Weighted clusters for the spin-1 XXZ model with single-ion anisotropy on the Union Jack lattice, J = (1, 0.2), Δ = 2, D = 0.5

Spins 1 sit on the infinite Union Jack lattice (the dual of the tiling 4.8²). Its 2D cell has two sites (A, B), and A(1,0) is A shifted by (1,0) cells. Each cell's six bonds form two symmetry classes:
class 1, J₁ = 1: A–A(1,0), A–A(0,1) (making a connected net)
class 2, J₂ = 0.2: A–B, A–B(1,0), A–B(0,−1), A–B(1,−1) (making a connected net)
H = Σ J (SˣᵢSˣⱼ + SʸᵢSʸⱼ + Δ SᶻᵢSᶻⱼ) + D Σ (Sᶻᵢ)² counts each bond once, with Δ = 2, D = 0.5 and ħ = 1. Bound the ground-state energy per site, e.

Bounds are rounded outwards (lower ones down, upper ones up), and the levels in the term-by-term sum down. Gaps and percentages come from the printed numbers.

Let t₁, t₂ be the means of ⟨SˣSˣ + SʸSʸ⟩ over each class, z₁, z₂ those of ⟨SᶻSᶻ⟩ over each class and q(A), q(B) those of ⟨(Sᶻ)²⟩ over each letter's sites. Then e = t₁ + 0.4 t₂ + 2z₁ + 0.8 z₂ + 0.25 q(A) + 0.25 q(B). One bond splits by its total Sᶻ, with levels −1 ± √3, −2, −1, 1, 2 in class 1; −0.2 ± √0.12, −0.4, −0.2, 0.2, 0.4 in class 2. (Sᶻ)² is 0 or 1. Term by term, e ≥ −2.7321 − 2 × 0.5465 = −3.8251.

Any state bounds e from above. These repeat a unit along the given cell vectors, perhaps with commuting or disjoint gates on top, so that interval arithmetic can evaluate them on the infinite lattice.
optimized unit | repeated by | e ≤
four unentangled spins | (1,1) (1,−1) | −1.75 + 10⁻⁶
one 10-site and ten 1-site clusters | (3,−1) (1,3) | −1.8007
one 10-site and six 1-site clusters joined by four 3-site gates | (2,2) (2,−2) | −1.8231

For Anderson's cluster bound, spread one cell's total couplings, 2 for t₁, 0.8 for t₂, 4 for z₁, 1.6 for z₂, 0.5 for q(A) and 0.5 for q(B), over the matching terms in a cluster, to make an operator W. Averaged over its symmetry copies, ⟨W⟩ = 2e in the ground state, so e ≥ λ/2 for its lowest eigenvalue λ. The weights can be tuned, and other terms added with weights that cancel over equivalent places, since neither changes that average. These are five of 28 clusters tried with tuned weights, each the best trade-off of bound and simplicity in its size range, except IV, picked as a weaker contrast:
I, B with three of its four neighbours: B, A(−1,1), A(−1,0), A(0,1)
II, B with its four neighbours: B, A, A(−1,0), A(0,1), A(−1,1)
III, a class-2 bond with five of its eight neighbours: A, B, A(−1,1), A(−1,0), A(0,1), A(1,0), A(0,−1)
IV, A with six of its eight neighbours: A, B, B(0,−1), A(0,1), A(0,−1), B(1,0), B(1,−1)
V, A with its eight neighbours: A, B, B(1,0), B(0,−1), B(1,−1), A(1,0), A(−1,0), A(0,1), A(0,−1)

The table has certified lower bounds on e, with the number of free weights in brackets. The gap is from a row's best bound to the best trial state's energy, relative to 2.1564, that state's depth below the infinite-temperature energy 1/3.
cluster | sites | bonds by class | equal weights | tuned weights | added pair terms | added three-site terms | gap | seconds
I | 4 | 2+3 | −2.1264 | −2.0182 (3) | −2.0182 (4) | −2.0166 (6) | 9.0% | 0.3
II | 5 | 4+4 | −1.9946 | none free | none free | none free | 8.0% | 0.3
III | 7 | 6+4 | −1.9259 | −1.8712 (11) | −1.8645 (24) | −1.8638 (82) | 1.9% | 13
IV | 7 | 2+8 | −2.0439 | −2.0080 (3) | −2.0077 (7) | −2.0074 (21) | 8.5% | 3
V | 9 | 4+12 | −1.9251 | −1.8502 (3) | −1.8492 (4) | not run | 1.2% | 8
On V, tuned weights close 73% of the gap from −1.9251 and added pair terms 0.98%. The 5 sites of II beat the 7 of IV by 0.0128.

Number the sites of V from 1 to 9. Each row's terms share its weight evenly.
for | terms | equal weight | mean in a ground state of that W | tuned weight
t₁ | 1–6, 1–7, 1–8, 1–9 | 2 | −0.289 | 2
t₂ | 1–2, 1–3, 1–4, 1–5 | 4/15 | 0.040 | 0.58
t₂ | 2–7, 2–8, 3–6, 3–8, 4–7, 4–9, 5–6, 5–9 | 8/15 | −0.138 | 0.22
z₁ | 1–6, 1–7, 1–8, 1–9 | 4 | −0.910 | 4
z₂ | 1–2, 1–3, 1–4, 1–5 | 8/15 | 0.908 | 0.57
z₂ | 2–7, 2–8, 3–6, 3–8, 4–7, 4–9, 5–6, 5–9 | 16/15 | −0.965 | 1.03
q(A) | 1 | 0.1 | 0.924 | −2.47
q(A) | 6, 7, 8, 9 | 0.4 | 0.970 | 2.97
q(B) | 2, 3, 4, 5 | 0.5 | 0.991 | 0.5
Equal weights let z₂ be −0.965 on 2–7 but 0.908 on the equivalent 1–2. Tuning gives these two terms the weights 0.13 and 0.14, and both means become −0.001 in a mixture of the tuned W's lowest states. For total Sᶻ = 1, 2, 3, 4, 5, W's lowest levels are −3.6914, −3.6981, −3.7005, −3.4653, −3.2230, and no other sector goes below the least of them. With these rounded weights, interval Cholesky factorization proves W ≥ −3.7005, so e ≥ −1.8503. The table's −1.8502 comes from a separate certificate, with the weights tuned to seven decimals.

That optimum still tells apart operators that the lattice makes equivalent. Added terms equalize the set below.
added terms | mean beforehand | weight
(Sᶻ₁)²(Sᶻ₂)², (Sᶻ₁)²(Sᶻ₃)², (Sᶻ₁)²(Sᶻ₄)², (Sᶻ₁)²(Sᶻ₅)² | 0.009 | 3.6196
(Sᶻ₃)²(Sᶻ₆)², (Sᶻ₅)²(Sᶻ₆)², (Sᶻ₂)²(Sᶻ₇)², (Sᶻ₄)²(Sᶻ₇)², (Sᶻ₂)²(Sᶻ₈)², (Sᶻ₃)²(Sᶻ₈)², (Sᶻ₄)²(Sᶻ₉)², (Sᶻ₅)²(Sᶻ₉)² | 0.007 | −3.6196
The nine earlier weights are now 2, 0.5289, 0.2711, 4, 0.6354, 0.9646, −2.5477, 3.0477, 0.5. With this rounding, W ≥ −3.6983, so e ≥ −1.8492, a gain of 0.0011.

So −1.8492 ≤ e ≤ −1.8231, which is 0.0731 to 0.0992 below the unentangled state's −1.75. Diagonalizing 10 sites with periods (2,−1) (1,2) gives an uncertified −0.5161, which the upper bound rules out for the infinite lattice.
uncertified mean | optimum of cluster V | best trial state | difference × coefficient in e
t₁ | −0.2044 | −0.1390 | 0.0654
t₂ | −0.0503 | −0.0222 | 0.0112
z₁ | −0.9330 | −0.9599 | −0.0538
z₂ | −0.0008 | −0.0003 | 0.0004
q(A) | 0.9615 | 0.9774 | 0.0040
q(B) | 0.0065 | 0.0012 | −0.0013
The last column adds up to 0.0259, which differs from cluster V's gap of 0.0261 owing to rounding.

Retuning cluster III, without added terms, at other values of D gives these bounds, beside some of its uncertified means:
D | e ≥ | q(A) | q(B)
−0.1 | −2.2064 | 0.96 | 0.93
0.1 | −2.0772 | 0.96 | 0.11
0.3 | −1.9728 | 0.96 | 0.07
0.7 | −1.7715 | 0.96 | 0.03
0.9 | −1.6729 | 0.95 | 0.03
1.3 | −1.4781 | 0.95 | 0.02
Used as a trial state at another D, the original ground state has energy e + (0.5 q(A) + 0.5 q(B))(D − 0.5), which can't be below that row's bound. Since e ≤ −1.8231, D = 1.3 gives 0.5 q(A) + 0.5 q(B) ≥ (−1.4781 + 1.8231)/0.8 ≥ 0.431 and D = 0.1 gives 0.5 q(A) + 0.5 q(B) ≤ (−2.0772 + 1.8231)/(−0.4) ≤ 0.636.